A ring of 21 squares around 1/6 of a flux quantum

· A B C D
E F ○ G H
I J K L M
N O P Q R
S T U · ·

A flux f = 1/6 threads the hole ○, and the lettered unit squares are field-free, with Neumann walls. Bound the lowest eigenvalue λ₁ of the continuum magnetic Laplacian.

Bounds, including those on the difference between two levels, are rounded outwards (lower ones down, upper ones up). Gaps and that difference come from the printed bounds.

For an upper bound, let ψ have constant modulus, and let its phase change only across the strips from the hole to the outside: B of length 1; EF and GH of length 2; KPU of length 3. They add like resistors, to Σ1/length = 7/3, so λ₁ ≤ (π/3)²/(21×7/3) ≤ 0.0224.

From below, split ψ into its means on the squares and a remainder, which costs at least π². That gives 1/λ₁ ≤ 1/a + 1/π², where a is the lowest level of the squares' graph Laplacian, with the phase π/3 on JK, OP and TU. Less 0.00832, that matrix has these Gaussian pivots:

square | neighbours | diagonal | pivot
A | B F | 1.99168 | 1.992
B | A C | 1.99168 | 1.490
C | B D G | 2.99168 | 2.320
D | C H | 1.99168 | 1.561
E | F I | 1.99168 | 1.992
F | A E J | 2.99168 | 1.756
G | C H L | 2.99168 | 2.422
H | D G M | 2.99168 | 1.663
I | E J N | 2.99168 | 2.343
J | F I K O | 3.99168 | 2.698
K | J L P | 2.99168 | 2.621
L | G K M Q | 3.99168 | 3.009
M | H L R | 2.99168 | 1.800
N | I O S | 2.99168 | 2.430
O | J N P T | 3.99168 | 2.918
P | K O Q U | 3.99168 | 3.027
Q | L P R | 2.99168 | 2.056
R | M Q | 1.99168 | 0.605
S | N T | 1.99168 | 1.432
T | O S U | 2.99168 | 1.413
U | P T | 1.99168 | 0.00020

All 21 are positive, so a > 0.00832 and λ₁ ≥ 0.00831. On Crouzeix–Raviart triangles of diameter h:

h | edges | Liu's bound | linear Ritz | gap/Ritz | time
1 | 138 | 0.0092 | 0.0119 | 23% | 20 ms
1/2 | 528 | 0.0098 | 0.0110 | 11% | 40 ms
1/4 | 2064 | 0.01018 | 0.01061 | 4.1% | 70 ms
1/8 | 8160 | 0.01030 | 0.01048 | 1.7% | 0.3 s

Given Liu's bound on a higher level, Lehmann–Goerisch with quartic elements encloses two.

f | graph bound | given | λ₁ | λ₂ | strips' bound
1/16 | 0.00118 | λ₃ ≥ 0.492 | 0.001491 to 0.001492 | 0.2921 to 0.2922 | π²/3136 ≤ 0.00315
1/8 | 0.00472 | λ₃ ≥ 0.507 | 0.005908 to 0.005909 | 0.2771 to 0.2772 | π²/784 ≤ 0.0126
1/6 | 0.00831 | λ₃ ≥ 0.521 | 0.01038 to 0.01039 | 0.2637 to 0.2639 | π²/441 ≤ 0.0224
1/4 | 0.0179 | λ₃ ≥ 0.552 | 0.02255 to 0.02256 | 0.2334 to 0.2335 | π²/196 ≤ 0.0504
3/8 | 0.0360 | λ₃ ≥ 0.595 | 0.04524 to 0.04525 | 0.1901 to 0.1902 | 9π²/784 ≤ 0.114
7/16 | 0.0435 | λ₃ ≥ 0.61 | 0.05472 to 0.05473 | 0.1750 to 0.1751 | π²/64 ≤ 0.155
1/2 | 0.0464 | λ₃ ≥ 0.615 | 0.05858 to 0.05859 | 0.1693 to 0.1694 | π²/49 ≤ 0.202

At f = 1/2 they avoid crossing by 0.110 to 0.111, and the lower quartic state has these probabilities, in percent and uncertified:

  · 0.8 0.2 1.5 2.6
4.0 3.0   ○ 3.1 3.6
5.5 5.3 5.5 5.1 4.9
6.9 6.8 6.6 6.1 5.8
7.7 7.6 7.4   ·   ·